Bounds on CHeH⁷⁺ (line, R = 0.5 bohr) carried over from other molecules

Two electrons move in the continuum around fixed nuclei: He, C and H lie on a line in that order, with spacing R, where R = 0.5. In atomic units Ĥ = h₁ + h₂ + 1/r₁₂, with h = −∇²/2 − 2/r_He − 6/r_C − 1/r_H. Energies omit the nuclear repulsion, 6/0.5 + 12/0.5 + 2/1 = 38. The point group is C∞v, of whose rotations about the z axis only multiples of 45° are used to sort the states. How well do certified results for other charges and sizes bound the energy E of its lowest singlet and triplet, with no new integral?

Bounds are rounded outwards (lower ones down, upper ones up), with L/κ and its weighted sum rounded down and the cost of missing charge up. Percentages come from the printed numbers.

Let another molecule have the certified lower bound L, and fit on some of these centres when enlarged κ times. Scaling gives κT − ΣZ/r + 1/r₁₂ ≥ L/κ with its charges Z, where T is the kinetic energy. From a library of solved molecules of comparable charge and size, a linear program picks some, with weights w that use no more repulsion than Ĥ has (Σw ≤ 1), and leave a share t = 1 − Σwκ ≥ 0 of T. If charges totalling z are missing once w is rounded down, they and tT are bounded like a hydrogenic atom, which costs z²/t for singlets and 5z²/(8t) for triplets. Then E is at least Σ wL/κ less that cost. Each row names a molecule, its charges and the centres that it is put on, and κ is the first two centres' distance here over that in the molecule (rounded up if irrational).

singlets of diatomics | L | κ | Z at He | Z at C | Z at H | L/κ | w
NeBe¹²⁺ (10, 4) on C, He | −121.391 | 0.5/0.3 = 5/3 | 4 | 10 | 0 | −72.835 | 2/13
BeHe⁴⁺ (4, 2) on C, He | −18.903 | 0.5/0.8 = 0.625 | 2 | 4 | 0 | −30.245 | 31/52
BeHe⁴⁺ (4, 2) on C, H | −18.903 | 0.5/0.8 = 0.625 | 0 | 4 | 2 | −30.245 | 1/52
NB¹⁰⁺ (7, 5) on C, He | −66.436 | 0.5/0.5 = 1 | 5 | 7 | 0 | −66.436 | 1/26
FB¹²⁺ (9, 5) on C, H | −110.893 | 0.5/0.3 = 5/3 | 0 | 9 | 5 | −66.536 | 5/26
weighted sum |  | 1 | 2 | 6 | 1 | −45.1684 | 1

No charge is missing, so E ≥ −45.1684.

singlets of up to three centres | L | κ | Z at He | Z at C | Z at H | L/κ | w
BeH₂⁴⁺ (1, 4, 1) on He, C, H | −18.637 | 0.5/0.8 = 0.625 | 1 | 4 | 1 | −29.820 | 0.013
BHeH⁶⁺ (2, 5, 1) on He, C, H | −32.071 | 0.5/0.6 = 5/6 | 2 | 5 | 1 | −38.486 | 0.96
BeLiHe⁷⁺ (3, 4, 2) on He, C, H | −26.506 | 0.5/0.8 = 0.625 | 3 | 4 | 2 | −42.410 | 0.013
OHe⁸⁺ (8, 2) on C, He | −69.281 | 0.5/0.4 = 1.25 | 2 | 8 | 0 | −55.425 | 0.013
weighted sum |  | 0.8325 | 1.998 | 5.008 | 0.999 | −38.6061 | 0.999

With z = 0.002 + 0.992 + 0.001 and t = 0.1675, E ≥ −38.6061 − 5.9106 = −44.5167. From above, the library's best singlet trial function for this shape, that of BHeH⁶⁺ (2, 5, 1) on He, C, H, with κ = 5/6, has T ≤ 22.395, 1/r₁₂ ≤ 2.838 and Σ1/r ≥ 3.532 at He, 9.402 at C and 3.225 at H, so E ≤ 22.395/(5/6)² + (2.838 − 2·3.532 − 6·9.402 − 3.225)/(5/6) ≤ −44.386.

triplets of diatomics | L | κ | Z at He | Z at C | Z at H | L/κ | w
NeBe¹²⁺ (10, 4) on C, He | −90.019 | 0.5/0.3 = 5/3 | 4 | 10 | 0 | −54.012 | 0.114
BeHe⁴⁺ (4, 2) on C, He | −15.046 | 0.5/0.8 = 0.625 | 2 | 4 | 0 | −24.074 | 0.571
CLi⁷⁺ (6, 3) on C, H | −33.921 | 0.5/0.6 = 5/6 | 0 | 6 | 3 | −40.706 | 0.085
FB¹²⁺ (9, 5) on C, He | −86.209 | 0.5/0.3 = 5/3 | 5 | 9 | 0 | −51.726 | 0.08
FB¹²⁺ (9, 5) on C, H | −86.209 | 0.5/0.3 = 5/3 | 0 | 9 | 5 | −51.726 | 0.148
weighted sum |  | 4789/4800 | 1.998 | 5.986 | 0.995 | −35.1572 | 0.998

With z = 0.002 + 0.014 + 0.005 and t = 11/4800, E ≥ −35.1572 − 0.1203 = −35.2775.

triplets of up to three centres | L | κ | Z at He | Z at C | Z at H | L/κ | w
BHeH⁶⁺ (2, 5, 1) on He, C, H | −24.540 | 0.5/0.6 = 5/6 | 2 | 5 | 1 | −29.448 | 1
weighted sum |  | 5/6 | 2 | 5 | 1 | −29.4480 | 1

With z = 1 and t = 1/6, E ≥ −29.4480 − 3.7500 = −33.1980. From above, the library's best triplet trial function for this shape, that of BHeH⁶⁺ (2, 5, 1) on He, C, H, with κ = 5/6, has T ≤ 18.563, 1/r₁₂ ≤ 1.362 and Σ1/r ≥ 4.250 at He, 6.617 at C and 2.874 at H, so E ≤ 18.563/(5/6)² + (1.362 − 2·4.250 − 6·6.617 − 2.874)/(5/6) ≤ −32.926.

Solving this system directly shows the losses. In brackets is each bound's distance from the direct upper bound, relative to the ionization energy (the ion's ground energy, from a separate trial function, less this level's upper bound: −24.014 + 44.411 = 20.397 for ¹Σ⁺, −24.014 + 32.982 = 8.968 for ³Σ⁺):

spin | direct enclosure | direct, without electron repulsion | carried lower bounds | carried upper bound
singlet | [−44.4119203, −44.4119030] | −48.032 (18%) | −45.1684 (3.7%), −44.5167 (0.51%) | −44.386 (0.13%)
triplet | [−32.982857, −32.982058] | −34.626 (18%) | −35.2775 (26%), −33.1980 (2.4%) | −32.926 (0.63%)

The carried bounds alone put the triplet at least 11.1880 above the singlet.